Is there a complete gap above band 1 of a centred rectangular lattice with plane group cm?

An atom in the infinite continuum has H = −∇² + V with

V = −1.5 cos x cos y − 0.5 sin 2y.

The coordinates are the phases bᵢ·r of the conventional cell's reciprocal basis, so ∇² = ∂x² + 0.5∂y², with energies in units of ħ²b₁²/2m. Reciprocal vectors G = (h, j) have integer entries with h + j even, and |G|² = h² + 0.5j². Bound Δ = min E₂(k) − max E₁(k), over the whole Brillouin zone of the primitive cell.

Bounds are rounded outwards (lower ones down, upper ones up), and squared distances are rounded up. Percentages and bounds on Δ come from the printed numbers, unless marked “before rounding” or “by slope”.

Term by term V ≥ −(1.5×1 + 0.5×1) = −2, and subdividing the cell proves V ≥ v = −1.75. Treated as separate oscillators (uncertified), the wells give Δ ≈ 1.7.

well at (in units of π) | per primitive cell | V | curvatures κ | quanta √(2κ) | lowest level
(0, 0.14) | 1 | −1.74 | 1.36, 1.45 | 1.65, 1.70 | −0.07

Symmetry and time reversal leave 1/4 of the zone, a quadrilateral with corners Γ = (0, 0), (0, 1), (3/4, 0) and (1/4, 1), where |k|² ≤ 9/16. Plane waves up to a cutoff give upper bounds. On the rest H(k) ≥ d(G) = (|G| − |k|max)² − 1.75. If every d exceeds 1.2, subtracting Σ V|G⟩⟨G|V/(d − 1.2) over them (Schur) gives a lower matrix, whose levels below 1.2 are lower bounds at every k. Where a coarse search puts the edges, the two matrices give:

G² up to | waves | least d | E₁ at (0, 1) | E₂ at (0, 1)
4 | 9 | (√5.5 − 0.750)² − 1.75 ≈ 0.8 | ≤ −0.179, no lower bound | ≤ 0.507, no lower bound
9.5 | 23 | (√12 − 0.750)² − 1.75 ≈ 5.6 | [−0.2434, −0.2420] | [0.45573, 0.45666]
22 | 51 | (√24 − 0.750)² − 1.75 ≈ 15.5 | [−0.242765, −0.242764] | [0.456081, 0.456082]

With 51 waves, the symmetry points and corners show that Δ ≤ 0.457 + 0.243 = 0.7:

k | levels for V = 0 | E₁ | E₂
Γ | 0, 3/2 (×4) | [−0.411, −0.410] | [1.109, 1.110]
(1/2, 1/2) | 3/8 (×2) | [−0.304, −0.303] | [0.469, 0.470]
(0, 1) | 1/2 (×2) | [−0.243, −0.242] | [0.456, 0.457]
(3/4, 0) | 9/16 (×3) | [−0.255, −0.254] | [0.473, 0.474]

In between, use that H(k) − |k|² is affine in k. Cut the domain into six cells and freeze the lowest state of each centre. Its energy is at least E₁ and convex in k, so the corners prove E₁ ≤ −0.124, as the worst cell keeps the better bound that the same test gave on a larger cell, from which it was cut:

corners | top Ritz value there | bound kept from a larger cell
Γ, (0, 1), (1/8, 1/2) | −0.338, −0.088, −0.329 | −0.124 on Γ, (0, 1), (1/4, 1)
Γ, (3/8, 0), (1/2, 1/2) | −0.347, −0.333, −0.186 | –
Γ, (1/2, 1/2), (1/8, 1/2) | −0.348, −0.185, −0.324 | –
(1/8, 1/2), (0, 1), (1/4, 1) | −0.257, −0.200, −0.205 | –
(1/8, 1/2), (1/2, 1/2), (1/4, 1) | −0.274, −0.258, −0.180 | –
(3/8, 0), (3/4, 0), (1/2, 1/2) | −0.291, −0.189, −0.251 | –

For E₂, cut the domain afresh, and in each cell add to the lower matrix a large multiple of the projector on the centre's lowest state. That has rank one, so the least eigenvalue μ is still at most E₂. For any point c, μ − |k − c|² is concave in k, so its least value at the corners bounds the whole cell. With rounded entries this gives E₂ ≥ 0.366:

corners | μ there | c | squared distance to c | least difference
Γ, (0, 1/2), (1/8, 1/2) | 1.098, 0.692, 0.641 | (1/8, 1/2) | 0.141, 0.016, 0 | 0.641
Γ, (1/2, 1/2), (1/8, 1/2) | 1.083, 0.366, 0.649 | (1/2, 1/2) | 0.375, 0, 0.141 | 0.366
Γ, (3/4, 0), (1/2, 1/2) | 1.018, 0.425, 0.406 | (0.61, 0.28) | 0.412, 0.059, 0.037 | 0.366
(0, 1/2), (0, 1), (1/8, 1/2) | 0.685, 0.376, 0.646 | (0, 1) | 0.125, 0, 0.141 | 0.376
(1/8, 1/2), (0, 1), (1/4, 1) | 0.591, 0.431, 0.446 | (0.09, 1) | 0.127, 0.009, 0.026 | 0.420
(1/8, 1/2), (1/2, 1/2), (1/4, 1) | 0.604, 0.456, 0.417 | (0.35, 0.8) | 0.096, 0.068, 0.030 | 0.387

Conversely, E₁ ≥ −0.2427644 at (0, 1) and E₂ ≤ 0.4560818 there too, so Δ ≤ 0.6988462. The slack is the distance to that, as a share of its size. Now bisect the worst cell repeatedly, each half keeping its parent's bound if that is better. Here the corner values and distances aren't rounded. For comparison, the last column uses only that √(E + 1.75) has slope at most 1 in k, with at least as many cells.

cells | max E₁ ≤ | min E₂ ≥ | Δ ≥ | slack | time | Δ ≥, by slope
2 + 2 | −0.044 | 0.176 | 0.220 | 69% | 17 ms | −1.751
6 + 6 | −0.124 | 0.366 | 0.490 | 30% | 66 ms | −0.927
24 + 24 | −0.231 | 0.444 | 0.675 | 3.4% | 0.3 s | −0.088
100 + 100 | −0.2427619 | 0.4560814 | 0.6988433 | 0.00041% | 1.2 s | 0.397

So 0.6988433 ≤ Δ ≤ 0.6988462, and the gap is complete. Before rounding, the cutoff's uncertainty in the two levels behind the upper bound makes up 22% of this interval. Discarding the cells whose bounds rule them out puts the maximum within 0.0065 of (0, 1) and the minimum within 0.0029 of (0, 1), up to symmetry. The oscillator estimate is about 2.4 times the gap.

The same proof at other depths gives:

V scaled by | max E₁ | min E₂ | Δ
0.25 | [0.404, 0.405] | [0.447, 0.448] | [0.042, 0.044]
0.5 | [0.214, 0.215] | [0.483, 0.484] | [0.268, 0.270]
0.75 | [−0.003, −0.002] | [0.488, 0.489] | [0.490, 0.492]
1 | [−0.2427644, −0.2427619] | [0.4560814, 0.4560818] | [0.6988433, 0.6988462]